Ising model on the layered tetragonal lattice, with J₁, J₂, J₃, W₁, W₂ and h

The infinite layered tetragonal lattice consists of the integer points (x, y, z), with metric R² = 2x² + 2y² + 3z². Each site has a spin σ = ±1, and H = Σ J σᵢσⱼ + Σ W σᵢσⱼσₖ − Σ h σᵢ, counting each pair once, with couplings labelled by symmetry class. W₁ acts on every image of the right triangle (0,0,0), (1,0,0), (0,1,0) (4 per site). W₂ acts on every image of the right triangle (0,0,0), (1,0,0), (0,0,1) (8 per site).

class | R² | example | pairs per site
1 | 2 | (0,0,0) to (1,0,0) | 2
2 | 3 | (0,0,0) to (0,0,1) | 1
3 | 4 | (0,0,0) to (1,1,0) | 2

Bound the ground-state energy per site, E₀, for (J₁, J₂, J₃, W₁, W₂, h) = (5, 2, −3, 1, 1, 35), (3, −1, 1, 1, −1, 6) and (5, −1, −1, −1, 1, 1).

With spatial averages M = ⟨σ⟩, C = ⟨σᵢσⱼ⟩ and T = ⟨σᵢσⱼσₖ⟩, the energy per site is E = 2J₁C₁ + J₂C₂ + 2J₃C₃ + 4W₁T₁ + 8W₂T₂ − hM. An inequality that holds in every state of a small cluster can be averaged over all the cluster's symmetry images. That makes it a linear constraint on these moments in any configuration, periodic or not. Below, a, b, c, … are the values on a cluster's sites, in order, and brackets give the classes of their pairs. Each step adds a constraint that the last optimum violates, and minimizes E again. The steps were picked from a wider search, with the final certificate known.

For (5, 2, −3, 1, 1, 35), E = −35M + 10C₁ + 2C₂ − 6C₃ + 4T₁ + 8T₂. Term by term, E ≥ −65 at the moments (M, C₁, C₂, C₃, T₁, T₂) = (1, −1, −1, 1, −1, −1).
On the pair a (0,0,0), b (1,0,0) [in class 1], L₁ = ⟨(1−a)(1−b)⟩ = 1 − 2M + C₁ ≥ 0. It was −2 at the last optimum; now linear programming gives E ≥ −45 at (1, 1, −1, 1, −1, −1).
On (0,0,0), (0,0,1) [in class 2], L₂ = ⟨(1−a)(1−b)⟩ = 1 − 2M + C₂ ≥ 0. It was −2; now E ≥ −41 at (1, 1, 1, 1, −1, −1).
On the right triangle a (0,0,0), b (1,0,0), c (0,1,0) [bc in class 3; abc in T₁], ⟨(1−a)(1−b)(1+c) + (1−a)(1+b)(1−c)⟩ = 2 − 2M − 2C₃ + 2T₁, so L₃ = 1 − M − C₃ + T₁ ≥ 0. It was −2; now E ≥ −33 at (1, 1, 1, 1, 1, −1).
On (0,0,0), (1,0,0), (0,0,1) [ac in class 2; abc in T₂], ⟨(1−a)(1−b)(1+c) + (1+a)(1−b)(1−c)⟩ = 2 − 2M − 2C₂ + 2T₂, so L₄ = 1 − M − C₂ + T₂ ≥ 0. It was −2; now E ≥ −85/3 at (1/3, −1/3, −1/3, 1, 1/3, −1).
On the rectangle a (0,0,0), b (1,0,0), c (0,0,1), d (1,0,1), add these lines, whose means follow the arrows:
  ac + bd → 2C₂
  abc + abd + acd + bcd → 4T₂
Over 2⁴ states the least sum is −2, so L₅ = 1 + C₂ + 2T₂ ≥ 0. It was −4/3; now E ≥ −51/2 at (1/2, 0, 0, 1, 1/2, −1/2).
The certificate is E + 51/2 = 10L₁ + (29/8)L₂ + 4L₃ + (15/4)L₄ + (17/8)L₅ + 2(1 − C₃), in which no term is negative. From above, a search of periodic cells suggests σ = −1 only where 2x + 2y + z ≡ 0 mod 4 (4-site cell). Per cell 4 of 8, 2 of 4 and 0 of 8 pairs are antiparallel, which matches the optimum, so E₀ = −51/2.
Relative to the ordering energy (a uniformly random configuration’s energy minus this one’s), 51/2, the gap went 155%, 76%, 61%, 29%, 11%, 0, and dropping one constraint reopens it to 45% (L₁), 19% (L₂), 24% (L₃), 29% (L₄) or 11% (L₅). For general couplings the multipliers are 2J₁ on L₁, (2J₂ + 3h − 12J₁ − 12W₁ − 8W₂)/8 on L₂, 4W₁ on L₃, (8W₂ + h − 4J₁ − 2J₂ − 4W₁)/4 on L₄, (4J₁ + 2J₂ + 4W₁ + 24W₂ − h)/8 on L₅ and −2J₃ − 4W₁ on (1 − C₃). Varying h alone, the proof holds for 76/3 ≤ h ≤ 52. Above 52 the structure is beaten by σ = +1 everywhere, with moments (1, 1, 1, 1, 1, 1).

For (3, −1, 1, 1, −1, 6), E = −6M + 6C₁ − C₂ + 2C₃ + 4T₁ − 8T₂. With L₁ to L₅, E ≥ −21 at (0, −1, 1, −1, −1, 1).
On (0,0,0), (1,0,0), (0,1,0) [ab, ac in class 1; bc in 3], ⟨(a+b+c)²⟩ = 3 + 4C₁ + 2C₃ ≥ 1, as the sum is odd, so L₆ = 1 + 2C₁ + C₃ ≥ 0. It was −2; now E ≥ −18 at (1/2, 0, 1, −1, −1, 1).
On (0,0,0), (1,1,0) [in class 3], L₇ = ⟨(1−a)(1−b)⟩ = 1 − 2M + C₃ ≥ 0. It was −1; now E ≥ −53/3 at (1/3, −1/3, 1, −1/3, −1, 1).
On (0,0,0), (1,0,0), (0,0,1) [ab in class 1; abc in T₂], ⟨(1−a)(1−b)(1−c) + (1+a)(1+b)(1−c)⟩ = 2 − 2M + 2C₁ − 2T₂, so L₈ = 1 − M + C₁ − T₂ ≥ 0. It was −2/3; now E ≥ −15 at (0, 0, 1, −1, −1, 1).
On the tetrahedron a (0,0,0), b (1,0,0), c (0,1,0), d (0,0,1), add:
  bc → C₃
  −(abd + acd) → −2T₂
Over 2⁴ states the least sum is −1, so L₉ = 1 + C₃ − 2T₂ ≥ 0. It was −2; now E ≥ −37/3 at (1/3, −1/3, 1, −1/3, −1, 1/3).
On the square a (0,0,0), b (1,0,0), c (0,1,0), d (1,1,0), add:
  a + b + c + d → 4M
  2(ab + ac + bd + cd) → 8C₁
  2(ad + bc) → 4C₃
  3(abc + abd + acd + bcd) → 12T₁
Over 2⁴ states the least sum is −4, so L₁₀ = 1 + M + 2C₁ + C₃ + 3T₁ ≥ 0. It was −8/3; now E ≥ −10 at (1/2, 0, 1, 0, −1/2, 1/2).
The certificate is E + 10 = (5/4)L₁ + (11/8)L₃ + 3L₈ + (5/2)L₉ + (7/8)L₁₀ + (1 − C₂). Take σ = −1 only at (0,0,0), with periods (0,0,1), (2,0,0), (0,2,0) (4-site cell). Per cell 4 of 8, 0 of 4 and 4 of 8 pairs are antiparallel, which matches the optimum, so E₀ = −10.
Relative to the ordering energy, 10, the gap went 110%, 80%, 77%, 50%, 23%, 0, and dropping one constraint reopens it to 16% (L₃), 30% (L₈), 21% (L₉) or 23% (L₁₀). Dropping just L₁ costs nothing. The simpler choice of σ = −1 only where x + y ≡ 0 mod 2 (2-site cell) has moments (0, −1, 1, 1, 0, 0), so the certificate's nonzero term is L₉ = 2, and it lies (5/2)·2 = 5 above the lower bound.

For (5, −1, −1, −1, 1, 1), E = −M + 10C₁ − C₂ − 2C₃ − 4T₁ + 8T₂. With L₁ to L₁₀, E ≥ −24 at (−1, −1, 1, 1, 1, −1).
On the sites of L₈, ⟨(1−a)(1−b)(1+c) + (1+a)(1+b)(1+c)⟩ = 2 + 2M + 2C₁ + 2T₂, so L₁₁ = 1 + M + C₁ + T₂ ≥ 0. It was −2; now E ≥ −86/5 at (1/5, −3/5, 1/5, 1, 1, −3/5).
On (0,0,0), (1,0,0), (0,1,0) [ab, ac in 1; bc in 3; abc in T₁], L₁₂ = ⟨(1−a)(1−b)(1−c)⟩ = 1 − 3M + 2C₁ + C₃ − T₁ ≥ 0. It was −4/5; now E ≥ −266/17 at (1/17, −7/17, 5/17, 1, 1, −11/17).
On the sites of L₃, ⟨(1+a)(1−b)(1+c) + (1+a)(1+b)(1−c)⟩ = 2 + 2M − 2C₃ − 2T₁, so L₁₃ = 1 + M − C₃ − T₁ ≥ 0. It was −16/17; now E ≥ −14 at (1/5, −3/5, 1/5, 1, 1/5, −3/5).
On the sites of L₅, add:
  ab + cd → 2C₁
  abc + abd + acd + bcd → 4T₂
Over 2⁴ states the least sum is −2, so L₁₄ = 1 + C₁ + 2T₂ ≥ 0. It was −4/5; now E ≥ −13 at (0, −1, 1, 1, 0, 0).
The certificate is E + 13 = (9/4)L₁ + (7/4)L₆ + (1/8)L₁₂ + (31/8)L₁₃ + 4L₁₄ + (1 − C₂). Take σ = −1 only where x + y ≡ 0 mod 2 (2-site cell). Per cell 4 of 4, 0 of 2 and 0 of 4 pairs are antiparallel, which matches the optimum, so E₀ = −13.
Relative to the ordering energy, 13, the gap went 85%, 32%, 20%, 7.7%, 0, and dropping one constraint reopens it to 16% (L₁₃) or 7.7% (L₁₄). Dropping just L₁, L₆ or L₁₂ costs nothing. For general couplings the multipliers are (4J₁ − 8J₃ + 12W₁ − 8W₂ + h)/4 on L₁, (4J₁ + 4W₁ − 8W₂ − h)/4 on L₆, (8J₃ + 8W₂ + h − 4J₁ − 20W₁)/8 on L₁₂, (4J₁ − 8J₃ − 12W₁ − 8W₂ − h)/8 on L₁₃, 4W₂ on L₁₄ and −J₂ on (1 − C₂). Varying h alone, the proof holds for 0 ≤ h ≤ 8.

The searches whose results were kept took 0.9 s.